Vibrational levels v = 0 to 3 of ⁸⁷Rb¹⁹F

The ¹Σ⁺ state of ⁸⁷Rb¹⁹F, not rotating, is modelled in cm⁻¹ on the whole line by

H = −2.119 d²/dx² + V, V = 16040y² + 100y³ + 1000y⁴ + 1600y⁵ + 1900y⁶, y = 1 − e⁻ˣ < 1.

Here x = 1.4(r − 2.344) for a bond length r in Å, and the reduced mass 15.59 u gives the kinetic coefficient K = 2.119. V was fitted to CCSD(T)/def2-TZVPP energies from 2.08 to 2.79 Å (rms error 0.4 cm⁻¹ about its unrounded minimum) and made to keep a single well outside that range; the rounded numbers define H.

Enclose the eigenvalues E₀ < … < E₃. Could a single Morse curve have these 4 levels? All claims are about this model, not about experiment.

Bounds, including derived ones and any figure marked "at least", are rounded outwards (lower ones down, upper ones up). Unless stated otherwise, widths and differences come from the printed numbers.

A lower bound on E₃ from a trial function needs one on E₄ first. The Morse curve M = 16100y² − 3 lies under V, since V − M ≈ 3 − 60y² + 100y³ + 1000y⁴ + 1600y⁵ + 1900y⁶ is never negative for y ≤ 1 (Sturm's theorem). Its levels, 369.4098(v + ½) − 2.119(v + ½)² − 3, are lower bounds by the min–max principle: E₀ ≥ 181.1, E₁ ≥ 546.3, E₂ ≥ 907.2, E₃ ≥ 1263.9 and E₄ ≥ 1616.4.

As trial functions take φ_v = exp(−(86.785 − v)x − 87.26e⁻ˣ) L_v^(173.57 − 2v)(174.52e⁻ˣ), with L a Laguerre polynomial. They are the eigenfunctions of a Morse curve close to 16135(y + 0.000287)², and their mean energies ε and variances σ² are rational. Kato's inequalities, ε − σ²/(β − ε) ≤ E_v ≤ ε + σ²/(ε − α) for E_(v−1) ≤ α < ε < β ≤ E_(v+1), pass each level's best bound so far to its neighbour. Going down, the first step is 1267.78996 − 4.2240/(1616.4 − 1267.78996) for E₃. Going up from E₀ ≤ 183.9376, the first step is 548.89684 + 1.081/364.95924 for E₁.

v | ε | σ² | lower | upper
0 | 183.93753 | 0.5772 | 183.9359 | 183.9376
1 | 548.89684 | 1.081 | 548.8938 | 548.8999
2 | 910.15809 | 1.532 | 910.1538 | 910.1624
3 | 1267.78996 | 4.2240 | 1267.7778 | 1267.8018

Lehmann's method uses all functions at once: if (H − λ)(H − 1616.4) is negative on a j-dimensional space, at least j levels lie between λ and 1616.4, and as at most 4 lie below that, E_(4−j) > λ. Take exp(−(83.785 + k)x − 87.26e⁻ˣ) for k = 0, …, N − 1, which span φ₀ to φ₃ at N = 4. With Ritz values from above, the widths, in parts per million of the fundamental (365.0 cm⁻¹), are as follows. The first row is the table above, and the others are taken before rounding. Only the first row's time includes optimizing the exponents.

functions | E₀ | E₁ | E₂ | E₃ | time
one each | 4.7 | 17 | 24 | 66 | 500 ms
N = 4 | 0.0086 | 1.1 | 4.5 | 32 | 6 ms
N = 8 | <0.001 | <0.001 | 0.0042 | 2.3 | 10 ms
N = 12 | <0.001 | <0.001 | <0.001 | <0.001 | 10 ms

Combining the same 4 functions divides the width by 550 for E₀, and by 2.1 for E₃. To these digits no ε falls below its level, though only that of φ₀ is an upper bound in general. The best of these enclosures for ⁸⁷Rb¹⁹F, rounded outwards, are:

v | E_v | E_v − 2E_(v−1) + E_(v−2)
0 | [183.93633, 183.93634] | –
1 | [548.89658, 548.89659] | –
2 | [910.15786, 910.15787] | [−3.69899, −3.69895]
3 | [1267.78429, 1267.78430] | [−3.63487, −3.63483]

A Morse spectrum has equal second differences, so these levels are not one. Extrapolating it from the lowest three gives 3E₂ − 3E₁ + E₀ for v = 3. That lies in [1267.72014, 1267.72021], and is too low by at least 0.064 cm⁻¹.

Gaps and ratios use the printed bounds unless stated. Intermediate decimals and uncertified values are each rounded from full precision.